The equation of state of the Hubbard model on a chain with four-rings and five sites per cell

Spin-½ electrons move on an infinite one-dimensional lattice with sites A, B, C, D and E in each cell. Each cell's bonds, with the far end's cell offset in brackets, are of two types:
  α: A–B, A–E, B–D, D–E
  β: B–C, C–E, B–C(1), E–C(1)
Coordination numbers are 2 for A and D, and 4 for B, C and E.

  H = −Σ_bonds t T_ij + Σ_sites U d_i,

with T_ij = Σ_σ (c†_iσ c_jσ + h.c.), n_i = n_i↑ + n_i↓ and d_i = n_i↑ n_i↓. Here t = 1 and U = 12. Let e(n) be the ground-state energy per site at n electrons per site. What do bounds on it prove about the chemical potential, the charge gap at n = 2/5 and phase separation?

Bounds are rounded outwards (lower ones down, upper ones up), and the lines' intercepts down. Percentages come from the printed numbers.

Lower bounds come from Anderson's argument. In a symmetry-averaged state equivalent terms have equal means, so one cell of H − μ Σ n_i has the same mean as any cluster operator h with the same total coefficient for each type of term. That mean is at least the lowest level of h over all particle numbers. The equivalent sites are A ~ D and B ~ E. The coefficients are optimized on the sites A0 B0 C0 E0, and then on A0 B0 C0 D0 E0 B1 C1 E1, there with T_ij and S_i·S_j allowed on further pairs (S_i the spin at i), in 7 s a point. Sites are named by position, so B1 is site B of cell 1. Upper bounds are from matrix-product states of bond dimension up to 56. The gap between the two is given relative to the energy that the upper bound gains over uncorrelated sites, filled at random so as to minimize just the on-site terms.

At n = 2/5, with sites numbered from 1 as listed, the coefficients on four sites, at μ = −2.07, round to
  h = −4(T_12 + T_14)/2 − 4(T_23 + T_34)/2 + 24 d_1 + 24(d_2 + d_4)/2 + 12 d_3 + 4.14 n_1 + 4.14(n_2 + n_4)/2 + 2.07 n_3.
With 0, 1, 2, … electrons the lowest levels are about 0.00, −1.548, −1.551, 2.35, 7.31, 20.02, 34.30, 51.99, 80.70. The proved minimum gives e ≥ [−1.5507 − 2.07 × 2]/5 ≥ −1.139. A separate certificate, not shown, has less rounded coefficients, and its own minimum over all particle numbers gives −1.138.

The table's other lower bounds, including all those on 8 sites, come from separate certificates that are not shown. Unless stated otherwise, what follows uses the better lower bound in each row. Each certificate holds at every density, as a line of slope μ below e(n).
n | lower bound, 4 sites | lower bound, 8 sites | upper bound | uncorrelated sites | gap | the better bound's line
1/5 | −0.693 | −0.638 | −0.598 | 0 | 6.7% | −0.083 − 2.778n
2/5 | −1.138 | −0.944 | −0.926 | 0 | 1.9% | −0.945 + 0.002n
3/5 | −1.174 | −0.865 | −0.829 | 0 | 4.3% | −1.251 + 0.643n
4/5 | −0.904 | −0.660 | −0.618 | 0 | 6.8% | −1.756 + 1.369n
1 | −0.571 | −0.319 | −0.301 | 0 | 6.0% | −6.332 + 6.013n
6/5 | 1.496 | 1.740 | 1.783 | 2.400 | 7.0% | −11.018 + 10.631n
Exactly, e(0) = 0 and e(2) = 12.

Since e is convex, its slopes on either side of n lie between those of any chords to a lower and a higher density. The best chords give:
  n = 1/5: μ ≥ (−0.638 − 0)/0.2 ≥ −3.19 and μ ≤ (−0.926 + 0.638)/0.2 ≤ −1.44
  n = 2/5: μ ≥ (−0.944 + 0.598)/0.2 ≥ −1.73 and μ ≤ (−0.829 + 0.944)/0.2 ≤ 0.58
  n = 3/5: μ ≥ (−0.865 + 0.926)/0.2 ≥ 0.30 and μ ≤ (−0.618 + 0.865)/0.2 ≤ 1.24
  n = 4/5: μ ≥ (−0.660 + 0.829)/0.2 ≥ 0.84 and μ ≤ (−0.301 + 0.660)/0.2 ≤ 1.80
  n = 1: μ ≥ (−0.319 + 0.618)/0.2 ≥ 1.49 and μ ≤ (1.783 + 0.319)/0.2 ≤ 10.51
  n = 6/5: μ ≥ (1.740 + 0.301)/0.2 ≥ 10.20 and μ ≤ (12 − 1.740)/0.8 ≤ 12.83
The charge gap at n = 2/5, the jump of the slope, is at most 0.58 + 1.73 = 2.31. Chords cannot show that it is positive.

If two densities coexist, e is linear between them. That rules out these pairs, and any that enclose them:
  0 and 2/5: mixed with weights 1/2 and 1/2, they have energy at least −0.472, but e(1/5) ≤ −0.598;
  1/5 and 3/5: mixed with weights 1/2 and 1/2, they have energy at least −0.752, but e(2/5) ≤ −0.926;
  2/5 and 4/5: mixed with weights 1/2 and 1/2, they have energy at least −0.802, but e(3/5) ≤ −0.829;
  3/5 and 1: mixed with weights 1/2 and 1/2, they have energy at least −0.592, but e(4/5) ≤ −0.618;
  4/5 and 6/5: mixed with weights 1/2 and 1/2, they have energy at least 0.540, but e(1) ≤ −0.301;
  1 and 2: mixed with weights 4/5 and 1/5, they have energy at least 2.144, but e(6/5) ≤ 1.783.

At a given μ the density minimizes e − μn. A line a + sn and a trial value Φ of e − μn then require a + (s − μ)n ≤ Φ.
  At μ = 0 the state with n = 2/5 reaches −0.926, so n ≥ (−0.926 + 0.083)/(−2.778) ≥ 0.30 and n ≤ (−0.926 + 1.251)/0.643 ≤ 0.51.
  At μ = 2.5 the state with n = 1 reaches −2.801, so n ≥ (−2.801 + 1.756)/(1.369 − 2.5) ≥ 0.92 and n ≤ (−2.801 + 6.332)/(6.013 − 2.5) ≤ 1.01.
  At μ = 5.5 the state with n = 1 reaches −5.801, so n ≥ (−5.801 + 1.756)/(1.369 − 5.5) ≥ 0.97 and n ≤ (−5.801 + 11.018)/(10.631 − 5.5) ≤ 1.02.
  At μ = 8 the state with n = 1 reaches −8.301, so n ≥ (−8.301 + 6.332)/(6.013 − 8) ≥ 0.99 and n ≤ (−8.301 + 11.018)/(10.631 − 8) ≤ 1.04.